Casimir bounds for Fe₁₁ as an 11-site fragment of the face-centred cubic lattice

Sites 1, 11 are Fe²⁺ (s = 2); sites 2…10 are Fe³⁺ (s = 5/2). H = Σ J Sᵢ·Sⱼ over 24 bonds (model values, cm⁻¹):
J = 50 on 2–3, 2–4, 2–6, 3–5, 3–6, 4–5, 4–6, 5–6, 6–7, 6–8, 6–9, 6–10, 7–8, 7–9, 8–10, 9–10
J = 20 on 1–2, 1–3, 1–4, 1–5, 7–11, 8–11, 9–11, 10–11
Bound E₀, the lowest of its 2.5×10⁸ energies, by splitting H into solvable pieces.

Bounds are rounded outwards (lower ones down, upper ones up). Gaps, the slack and its shares come from the printed numbers.

If H is a sum of pieces, E₀ is at least the sum of their lowest eigenvalues. S(A) sums the spins on the sites A, so S(A)² = Σ s(s+1) + 2Σ Sᵢ·Sⱼ. Two such spins of sizes a and b, coupled to c (written a ⊗ b → c), have S(A)·S(B) = [c(c+1) − a(a+1) − b(b+1)]/2. Images are under the 128 symmetries generated by (3 4), (8 9), (7 8)(9 10), (2 3)(4 5) and (1 11)(2 7)(3 8)(4 9)(5 10).

Minimizing each bond, E₀ ≥ −8×20×2×(5/2 + 1) − 16×50×(5/2)×(5/2 + 1) = −8120. That would need S₆·S(2,3,4,5,7,8,9,10) = −8×8.75 = −70, below its minimum −52.5.

A star is a site with some of its neighbours. A linear program shares the couplings among stars:
  25 S₆·S(2,3,4,5,7,8,9,10) ≥ −25×(5/2)×(20 + 1) = −1312.5
  20 S₂·S(1,3,4,6) ≥ −20×(5/2)×(19/2 + 1) = −525 [8 images]
  5 S₂·S(3,4,6) ≥ −5×(5/2)×(15/2 + 1) = −106.25 [8 images]
Pairs in several pieces get their full J: 2×20 + 2×5 = 50 on 2–3; 25 + 20 + 5 = 50 on 2–6 (and pairs equivalent by symmetry). So E₀ ≥ −1312.5 − 8×525 − 8×106.25 = −6362.5. No weights do better: ⟨Sᵢ·Sⱼ⟩ = −5 on 1–2, 1–3, 1–4, 1–5, 7–11, 8–11, 9–11, 10–11; −235/32 on 2–3, 2–4, 3–5, 4–5, 7–8, 7–9, 8–10, 9–10; −6.5625 on 2–6, 3–6, 4–6, 5–6, 6–7, 6–8, 6–9, 6–10 obeys all such inequalities at this energy. But it makes S(2,3,6)² = 26.25 + 2×(−235/32 − 2×6.5625) = −14.6875, below its minimum 0.75.

Adding triangles:
  5 S(1,2,3)² ≥ 0 [8 images]
  7.5 S₂·S(3,4) ≥ −7.5×(5/2)×(5 + 1) = −112.5 [8 images]
  12.5 S(2,3,6)² ≥ 12.5×(1/2)×(3/2) = 9.375 [8 images]
Pairs in several pieces get their full J: 2×10 = 20 on 1–2; 25 + 10 + 2×7.5 = 50 on 2–3; 2×25 = 50 on 2–6 (and pairs equivalent by symmetry). Subtract the squares' s(s+1) terms, 40×6 + 380×8.75 = 3565. So E₀ ≥ −8×112.5 + 8×9.375 − 3565 = −4390. Bicliques such as S(1,6)·S(2,3,4,5) gain nothing.

S(A)², S(B)² and S(A)·S(B) commute, so mixed pieces are solvable too, bonded or not:
  15.3 S₆·S(2,3,4,5,7,8,9,10) + 2.5 S(2,3,4,5,7,8,9,10)² is least at 5/2 ⊗ 7 → 9/2: 15.3×(−20) + 2.5×56 = −166
  20 S(1,6)·S(2,3,4,5) + 13.9 S(2,3,4,5)² is least at 9/2 ⊗ 3 → 3/2: 20×(−16.5) + 13.9×12 = −163.2 [2 images]
  −2.5 S₂·S(6…10) + 2.15 S(6…10)² is least at 5/2 ⊗ 1/2 → 3: −2.5×1.25 + 2.15×0.75 = −1.5125 [8 images]
  −50 S₂·S₅ ≥ −50×(5/2)×(5/2) = −312.5; likewise S₃·S₄, S₇·S₁₀ and S₈·S₉
Pairs in several pieces get their full J: 27.8 + 5 + 4×4.3 = 50 on 2–3; 27.8 + 5 + 4×4.3 − 50 = 0 on 2–5; 20 + 15.3 + 4×4.3 − 2.5 = 50 on 2–6; 5 − 2×2.5 = 0 on 2–7 (and pairs equivalent by symmetry). Subtract the squares' s(s+1) terms, 217.2×8.75 = 1900.5. So E₀ ≥ −166 − 2×163.2 − 8×1.5125 − 4×312.5 − 1900.5 = −3655.

Any state's mean energy bounds E₀ from above. A collinear state with 3, 4, 8, 9 down frustrates 1–2, 1–5, 2–6, 5–6, 6–7, 6–10, 7–11, 10–11 and gives −12×312.5 − 4×100 + 4×100 + 4×312.5 = −2500. In a coupled state Sᵢ acts as gᵢS(A) (projection theorem), with g = 1 at first. Joining A to B adds the energy K times the product S(A)·S(B), where K = Σ J gᵢgⱼ over the bonds between them:
  Align S(1,6,11) to 13/2: g = 4/13 for s = 2 and 5/13 for s = 5/2.
  Align S(2,5) to 5: g = 1/2.
  Align S(3,4) to 5: g = 1/2.
  Align S(7,10) to 5: g = 1/2.
  Align S(8,9) to 5: g = 1/2.
  S(2,5) with S(3,4), 5 ⊗ 5 → 3: product (12 − 30 − 30)/2 = −24, K = 4×50×(1/2)×(1/2) = 50, energy −1200; g scales by 1/2 and 1/2.
  S(7,10) with S(8,9), 5 ⊗ 5 → 3: product (12 − 30 − 30)/2 = −24, K = 4×50×(1/2)×(1/2) = 50, energy −1200; g scales by 1/2 and 1/2.
  S(1,6,11) with S(2,3,4,5), 13/2 ⊗ 3 → 7/2: product (15.75 − 48.75 − 12)/2 = −22.5, K = 4×20×(1/4)×(4/13) + 4×50×(1/4)×(5/13) = 330/13, energy −7425/13; g scales by (48.75 − 22.5)/15.75 = 5/3 and −2/3.
  S(1…6,11) with S(7,8,9,10), 7/2 ⊗ 3 → 1/2: product (0.75 − 15.75 − 12)/2 = −13.5, K = 4×50×(1/4)×(25/39) + 4×20×(1/4)×(20/39) = 550/13, energy −7425/13.
So E₀ ≤ −2×1200 − 2×7425/13 = −46050/13, with S = 1/2.

method | certified E₀ | relative gap to −3560.6
24 bonds | ≥ −8120.0 | 128%
+ 357 stars | ≥ −6362.5 | 79%
+ 16 triangles | ≥ −4390.0 | 23%
+ 60 bicliques | ≥ −4390.0 | 23%
15 pieces as above | ≥ −3655.0 | 2.7%
SDP, ⟨O†O⟩ ≥ 0 for O linear in the spins (8 moments, <0.1 s) | ≥ −4275.4 | 20%
SDP, O quadratic (99 moments, 0.2 s) | ≥ −3565.3 | 0.13%
collinear | ≤ −2500.0 | 30%
coupled | ≤ −3542.3 | 0.51%
matrix-product state (47 multiplets kept, S = 1/2, 2 s) | ≤ −3560.6 | 0

Uncertified ⟨Sᵢ·Sⱼ⟩, averaged over images, in the matrix-product state (coupled state in brackets): −1.84 (−1.73) on 1–2, −6.00 (−6.00) on 2–3, −2.17 (−2.16) on 2–6. The last split's slack, −3560.6 + 3655 = 94.4, divides among its pieces by how far their means in that state (from unrounded correlations) exceed their minima:
piece | mean | minimum | share with images
−2.5 S₂·S(6…10) + 2.15 S(6…10)² | 7.37 | −1.5125 | 75%
20 S(1,6)·S(2,3,4,5) + 13.9 S(2,3,4,5)² | −153.5 | −163.2 | 21%
15.3 S₆·S(2,3,4,5,7,8,9,10) + 2.5 S(2,3,4,5,7,8,9,10)² | −162.0 | −166 | 4%
−50 S₂·S₅ | −312.5 | −312.5 | 0%